⁶⁴Ga in the p3/2–f5/2–p1/2 shell model with a Gaussian force

⁶⁴Ga is modelled as three protons and five neutrons outside an inert ⁵⁶Ni core, in the finite basis of the orbits 1p3/2, 0f5/2 and 1p1/2 at ε = 0, 0.8 and 1.1 MeV. They interact only through the force v exp(−r₁₂²/b²), for oscillator orbitals of length b, with v = −36, −24, 0 and 0 MeV in triplet-even, singlet-even, triplet-odd and singlet-odd states. Bound the ground-state energy E, the lowest of 20,564 levels.

Bounds are rounded outwards (lower ones down, upper ones up). Gaps come from the printed numbers, and each set of other percentages is rounded to sum to 100%, counting any unlisted rest.

Diagonal elements of the interaction V, in MeV:
p3/2–p3/2, J = 0…3: −1.47, −1.39, −0.47, −2.10
p3/2–f5/2, J = 1…4: −2.56, −1.34, −0.94, −1.25 (T = 0) and 0, −0.16, −0.10, −0.66 (T = 1)
p3/2–p1/2, J = 1, 2: −2.36, −2.10 (T = 0) and 0, −0.94 (T = 1)
f5/2–f5/2, J = 0…5: −1.19, −1.39, −0.48, −0.97, −0.20, −2.03
f5/2–p1/2, J = 2, 3: −0.85, −1.76 (T = 0) and −0.57, −0.08 (T = 1)
p1/2–p1/2, J = 0, 1: −0.74, −1.68
Between J = 0 pairs in p3/2, f5/2, p1/2, V ≈ [−1.47, −0.46, −1.04; −0.46, −1.19, −0.32; −1.04, −0.32, −0.74].

Average over all determinants of protons (p3/2)³, neutrons (p3/2)⁴ (f5/2)¹. Pair counts times means of the unrounded V, isospin 0 then 1, are 7.5·(−1.8890) + 13.5·(−0.6356) for p3/2–p3/2 and 1.5·(−1.3429) + 5.5·(−0.3098) for p3/2–f5/2. With Σε = 0.8, this centroid gives E ≤ −25.66.

H is the sum over 28 pairs of V + (ε₁ + ε₂)/7, whose lowest eigenvalues, with their (J, T), are at least −3.395 (1, 0), −3.135 (1, 0), −2.390 (2, 0) and −2.342 (0, 1). So E ≥ 28·(−3.395) ≥ −95.06. By Yang's bound one pair state holds at most 8·18/(2·24) = 3 pairs, so filling the multiplets gives E ≥ 9·(−3.395) + 9·(−3.135) + 10·(−2.390) ≥ −82.67.

Minimizing ⟨H⟩ over two-body density matrices that obey necessary conditions gives a lower bound. Coupled to good angular momentum, the matrix has 63 entries, with ⟨T²⟩ ≥ 2. D, Q and G require ⟨O†O⟩ ≥ 0 for O = aa, a†a† and a†a, and T1 and T2 require ⟨O†O + OO†⟩ ≥ 0 for a†a†a† and a†a†a, in blocks labelled by the rank and isospin of O. Where a row's optimum clearly violates a block not yet imposed, one is named. The last row gives up isospin averaging, to fix exactly Z = 3 valence protons.
conditions | blocks, largest size | E ≥ | gap | violated eigenvalue | time
D | 10, 5 | −75.06 | 979% | G(1, 0): −3.1 | 40 ms
DQ | 20, 5 | −74.53 | 967% | G(1, 0): −2.5 | 80 ms
DG | 22, 8 | −34.84 | 100% | T2(3/2, 1/2): −0.14 | 0.1 s
DQG | 32, 8 | −34.84 | 100% | T2(3/2, 1/2): −0.14 | 0.2 s
+T1 | 45, 22 | −34.77 | 99% | T2(3/2, 1/2): −0.12 | 0.3 s
+T2 | 60, 66 | −33.33 | 67% | – | 2 s
+sharp Z | 64, 130 | −32.08 | 40% | – | 18 s
From above, Hartree–Fock (0.3 s) gives −29.03 and diagonalization (20,564 states, 3 s) gives −30.24. So −32.08 ≤ E ≤ −30.24 MeV, with the lower bound from the +sharp Z row, whose own certificate isn't printed. Gaps to that upper bound are shares of 4.58 MeV, the trial state's gain below the centroid.

In the trial state, the DQG certificate's squares make up its gap of 4.60 MeV (G 92%, D 8%). Of its 12 G blocks, these matter most. Listed, from unrounded values, are the lowest eigenvalue at the DQ optimum, the MeV lost if the block is dropped, its squares' value in the trial state, and the main transitions in its leading square.
block | eigenvalue | loss | value | transitions
(1, 0) | −2.51 | 5.3 | 0.94 | 56% f5/2→f5/2, 23% p3/2→p3/2, 11% p1/2→p1/2
(1, 1) | −1.09 | 2.9 | 2.61 | 28% p3/2→p3/2, 26% f5/2→f5/2, 21% p1/2→p3/2
(2, 1) | −0.56 | 1.2 | 0.28 | 38% f5/2→p1/2, 22% p1/2→p3/2, 18% f5/2→p3/2
(2, 0) | −2.41 | 0.95 | 0.24 | 37% f5/2→p1/2, 36% f5/2→p3/2, 9% p1/2→f5/2
(3, 0) | −2.04 | 0.39 | 0.17 | 53% f5/2→f5/2, 27% f5/2→p1/2, 17% f5/2→p3/2

The orbits' occupations (uncertified), and the number of pairs in the fullest J = 0 isotriplet, with I the total spin:
optimum | p3/2 | f5/2 | p1/2 | pairs | ⟨I²⟩
DQ | 4.00 | 2.00 | 2.00 | 19.00 | −186.0
DQG | 4.61 | 1.44 | 1.95 | 2.37 | 0.2
+T1 | 4.55 | 1.57 | 1.88 | 2.36 | 0.1
+T2 | 5.31 | 0.74 | 1.95 | 2.35 | 0.6
Hartree–Fock | 6.21 | 0.09 | 1.70 | 1.94 | 6.2
diagonalization | 5.90 | 0.36 | 1.74 | 1.90 | 2.0

With ⟨H⟩ ≤ −30.24 added, the last rung proves that the lowest state has, on average, 3.13 to 6.69 nucleons in p3/2, 0.02 to 3.23 in f5/2 and 0.35 to 3.23 in p1/2. So p3/2 holds at least 0.31 fewer than the 7 of simple filling.